Anisotropic two-mode Rabi model with a Stark term and a Kerr term: second level of a sector

A doublet (σz = ±1, σ₊ = σ₋† = |↑⟩⟨↓|) couples to untruncated oscillators a and b. In units of a's quantum,
H = a†a + b†b + σz + 0.25σz a†a + 0.1a†²a² + 0.3(abσ₊ + a†b†σ₋) + 0.2(a†b†σ₊ + abσ₋).
Enclose the second-lowest eigenvalue E among the states that H connects to |0,0,↓⟩ (no quanta in a, none in b).

Bounds are rounded outwards (lower ones down, upper ones up). Gaps and percentage errors come from the printed numbers.

abσ₊ annihilates |0,0,↓⟩, and a†b†σ₊ and a†b†σ₋ alternately generate |0,0,↓⟩, |1,1,↑⟩, |2,2,↓⟩, |3,3,↑⟩, |4,4,↓⟩, …. In this chain d(n) = ⟨n|H|n⟩ and β(n) = ⟨n−1|H|n⟩², counting sites from 0.
|2j,2j,↓⟩: d(2j) = 2j + 2j − 1 − 0.25(2j) + 0.1(2j)(2j−1) = 0.4j² + 3.3j − 1, β(2j) = 0.09(2j)².
|2j+1,2j+1,↑⟩: d(2j+1) = (2j+1) + (2j+1) + 1 + 0.25(2j+1) + 0.1(2j+1)(2j) = 0.4j² + 4.7j + 3.25, β(2j+1) = 0.04(2j+1)².
Thus d = −1, 3.25, 2.7, 8.35, 7.2, 14.25, 12.5, 20.95, … and β = 0, 0.04, 0.36, 0.36, 1.44, 1, 3.24, 1.96, ….

For any weight q > 0, a link can lower the energy by at most qψ(n)² + (β/q)ψ(n−1)², by a completed square. So H ≥ diag R, with R(n) = d(n) − q(n) − β(n+1)/q(n+1) and q(0) = 0. For the tail, q(2j) = 2j and q(2j+1) = 2j+1 give
R(2j) = 0.4j² + 3.3j − 1 − 2j − 0.04(2j+1) = 0.4j² + 1.22j − 1.04,
R(2j+1) = 0.4j² + 4.7j + 3.25 − (2j+1) − 0.09(2j+2) = 0.4j² + 2.52j + 2.07.
Beyond site 4, R(n) ≥ R(6) = 6.22 ≥ x = 2.272, so there the pivots of H − x, eliminated inwards by p(n) = d(n) − x − β(n+1)/p(n+1), are at least q(n). From q(5) = 5, rounding down:
p(4): 4.928 − 1/5 → 4.728
p(3): 6.078 − 1.44/4.728 → 5.773
p(2): 0.428 − 0.36/5.773 → 0.365
p(1): 0.978 − 0.36/0.365 → −0.009
p(0): −3.272 + 0.04/0.009 → 1.172
With one negative pivot, Sylvester's law of inertia allows at most one level below x, so E ≥ 2.272.

Cutting the chain after site 4 can only raise each level (Ritz). At x = 2.274, rounding up:
p(4): 4.926 → 4.926
p(3): 6.076 − 1.44/4.926 → 5.784
p(2): 0.426 − 0.36/5.784 → 0.364
p(1): 0.976 − 0.36/0.364 → −0.013
p(0): −3.274 + 0.04/0.013 → −0.197
Two are negative, so E < 2.274.

Likewise, with more digits and enough sites to converge, for levels 1 to 3:
level | uncoupled | lower | upper
1 | −1 | −1.0097 | −1.0096
2 | 2.7 | 2.2735 | 2.2736
3 | 3.25 | 3.6181 | 3.6182
Levels 2 and 3 stay at least 1.34 apart.

Levels 1 to 3 have the mean spacing D ≈ 2.31. Each row is a separate certificate, whose pivots keep more digits than the worked ones.
last site kept | lower (pivots) | upper (chain cut there) | gap/D | time
1 | 0.58 (tail) | 3.26 | 1.2 | 4 ms
2 | 2.230 | 2.319 | 0.039 | 4 ms
3 | 2.2730 | 2.2758 | 0.0012 | 3 ms
4 | 2.273515 | 2.273612 | 4.2e-5 | 3 ms
5 | 2.2735704 | 2.2735724 | 8.7e-7 | 4 ms
6 | 2.273571198 | 2.273571231 | 1.4e-8 | 5 ms
(tail): set by the least R further out.

The uncertified eigenvector's largest weights are 72% on |2,2,↓⟩ and 27% on |1,1,↑⟩, with ⟨a†a⟩ ≈ 1.74, ⟨b†b⟩ ≈ 1.74 and ⟨σz⟩ ≈ −0.451. Second-order perturbation theory about site 2 gives 2.7 − 0.36/0.55 − 0.36/5.65 ≈ 1.982, which is too low by 13% of D.